Lehmann's bounds on three ¹E₂g levels of H₆⁴⁺ (regular hexagon, R = 3 bohr)

Two electrons move in the continuum around fixed nuclei: H(1), H(2), H(3), H(4), H(5) and H(6) go round a regular hexagon of side R, where R = 3. In atomic units Ĥ = h₁ + h₂ + 1/r₁₂, with h = −∇²/2 − 1/r_H(1) − 1/r_H(2) − 1/r_H(3) − 1/r_H(4) − 1/r_H(5) − 1/r_H(6). Energies omit the nuclear repulsion, 6·1/3 + 6·1/5.196 + 3·1/6 ≈ 3.655. The point group is D6h, with H(1) at (3.00, 0, 0) and the others placed by symmetry. In the sector ¹E₂g (transforming like x² − y²), the levels are E₀ ≤ E₁ ≤ …, with each multiplet counted once. Enclose the lowest few together.

Energy bounds are rounded outwards (lower ones and ρ down, upper ones up), and certified gaps are rounded up. Heights above E₀ and their percentages come from the printed bounds.

The states of h below −0.79 are counted by the eigenvalues above 1 of its Birman–Schwinger kernel. Expanding that in 1224 Sturmians, with a bound on the rest, shows that eigenvalue number 26 is at most 0.992, so there are only 25: 4×a₁g + 3×e₁u + 3×e₂g + b₁u + 3×a₂u + e₁g + b₂u + e₂u. Gaussian orbitals |i⟩ approximate those. Bounds on their residuals prove h ≥ Σ eᵢ|i⟩⟨i| − 0.79(1 − P), where P projects on all 25. These are the main ones used below, with their radius about the centre of charge and their e:

orbital | √⟨r²⟩ | e
1a₁g | 2.78 | −1.9090
1e₁u | 3.05 | −1.7879
1e₂g | 3.27 | −1.5880
1b₁u | 3.41 | −1.4346
2a₁g | 2.9 | −1.3363
1b₂u | 3.9 | −1.0764
2e₁u | 4.2 | −1.0359

Without repulsion a configuration has its bare energy, the sum of its e. A state with an electron outside P is only known to lie above −1.9090 − 0.79 = −2.6990, a ceiling on every bound from these orbitals. Bazley's projection restores part of the repulsion: by Cauchy–Schwarz, 1/r₁₂ is at least the operator that is (Q r₁₂ Q)⁻¹ on a set Q of configurations and 0 elsewhere, so that replacement lowers every level.

Alone in Q, a configuration is lifted by 1/⟨r₁₂⟩, which is less than its true ⟨1/r₁₂⟩, while the others stay at their bare energies. The lowest few are:

sector | configuration | bare | ⟨r₁₂⟩ | bare + 1/⟨r₁₂⟩ | ⟨1/r₁₂⟩
¹E₂g | (1e₁u)² | −1.7879 − 1.7879 = −3.5758 | 3.962 | −3.32 | 0.342
¹E₂g | 1a₁g 1e₂g | −1.9090 − 1.5880 = −3.4970 | 3.830 | −3.24 | 0.393
¹E₂g | 1e₁u 1b₁u | −1.7879 − 1.4346 = −3.2225 | 4.082 | −2.98 | 0.391
¹E₂g | (1e₂g)² | −1.5880 − 1.5880 = −3.1760 | 4.246 | −2.94 | 0.330
¹E₂g | 1e₂g 2a₁g | −1.5880 − 1.3363 = −2.9243 | 4.004 | −2.67 | 0.328
¹E₂g | 1e₁u 1b₂u | −1.7879 − 1.0764 = −2.8643 | 4.546 | −2.64 | 0.311
¹E₂g | 1e₁u 2e₁u | −1.7879 − 1.0359 = −2.8238 | 4.701 | −2.61 | 0.296

That projection supplies a ρ ≤ Eₙ. Take the lowest n Ritz functions ψ of K correlated Gaussians, with upper bounds λ and residuals r = (Ĥ − λ)ψ. If their matrix of (Ĥ − x)(Ĥ − ρ) has k negative eigenvalues, then at least k levels lie between x and ρ, so Eₙ₋ₖ > x. That is Lehmann's bound. Even with half its kinetic energy, h is certified to stay above −3.1. So with T the electrons' kinetic energy and any s > 0, Ĥ + c ≥ (T + s)/2 for c = 6.2 + s/2. Dividing the product by Ĥ + c gives a weighted bound, in which (ρ + c)μ takes the place of ‖r‖² when x is near λ, for a certified μ ≥ 2⟨r|(T + s)⁻¹|r⟩. For comparison, "one by one" estimates the gap from applying that to single functions from the top down, each taking as its ρ the better of the result for the level above and Bazley's bound on it.

¹E₂g has 4·3 (a₁g⊗e₂g) + 3·4/2 (e₁u⊗e₁u) + 3·1 (e₁u⊗b₁u) + 3·1 (e₁u⊗b₂u) + 3·4/2 (e₂g⊗e₂g) + 3·1 (a₂u⊗e₂u) + 1·2/2 (e₁g⊗e₁g) + 1·2/2 (e₂u⊗e₂u) = 35 configurations. With Q made from the lowest orbitals:

orbitals | size of Q | E₀ ≥ | E₁ ≥ | E₂ ≥ | E₃ ≥
3 | 1 | −3.4970 | −3.3235 | −3.2225 | −3.1760
5 | 3 | −3.3553 | −3.2225 | −3.1330 | −2.9396
6 | 4 | −3.3552 | −3.1449 | −3.0007 | −2.9243
8 | 5 | −3.3526 | −3.1447 | −3.0005 | −2.8643
12 | 8 | −3.3524 | −3.1407 | −2.9982 | −2.8238
20 | 24 | −3.3494 | −3.1380 | −2.9958 | −2.7802
25 | 35 | −3.3492 | −3.1341 | −2.9934 | −2.7784

Take n = 3, ρ = −2.779, s = 1 and c = 6.7. In brackets is each Ritz value's gap to its weighted lower bound, with both rounded outwards:

K | λ₀ | λ₁ | λ₂ | seconds
6 | −3.326 (0.663) | −3.084 (0.586) | −2.951 (0.628) | 0.3
12 | −3.338 (0.100) | −3.108 (0.258) | −2.972 (0.353) | 0.9
24 | −3.3445 (0.0278) | −3.117 (0.074) | −2.981 (0.110) | 3.3
48 | −3.3460 (0.0058) | −3.120 (0.016) | −2.9842 (0.0237) | 13
96 | −3.3463 (0.0013) | −3.1206 (0.0030) | −2.9847 (0.0047) | 50
192 | −3.34638 (0.00018) | −3.12070 (0.00041) | −2.98485 (0.00072) | 220

At K = 192, the certified gaps compare with the estimates from the matrix's diagonal alone:

level | ‖r‖²/(ρ − λ) | unweighted gap | μ(ρ + c)/(ρ − λ) | weighted gap | one by one
E₀ | 0.0248/0.56738 ≈ 0.044 | 0.044 | 2.51×10⁻⁵·3.921/0.56738 ≈ 0.00017 | 0.00018 | 0.00040
E₁ | 0.0260/0.34170 ≈ 0.076 | 0.079 | 3.53×10⁻⁵·3.921/0.34170 ≈ 0.00041 | 0.00041 | 0.00097
E₂ | 0.0315/0.20585 ≈ 0.15 | 0.16 | 3.71×10⁻⁵·3.921/0.20585 ≈ 0.00071 | 0.00072 | 0.00071

level | leading configurations (uncertified) | best enclosure | height above E₀
E₀ | (1e₁u)² 68%, 1a₁g 1e₂g 31% | [−3.34656, −3.34638] | —
E₁ | 1a₁g 1e₂g 47%, 1e₁u 1b₁u 26% | [−3.12111, −3.12070] | [0.22527, 0.22586] (±0.13%)
E₂ | (1e₂g)² 62%, 1e₁u 1b₁u 23% | [−2.98557, −2.98485] | [0.36081, 0.36171] (±0.12%)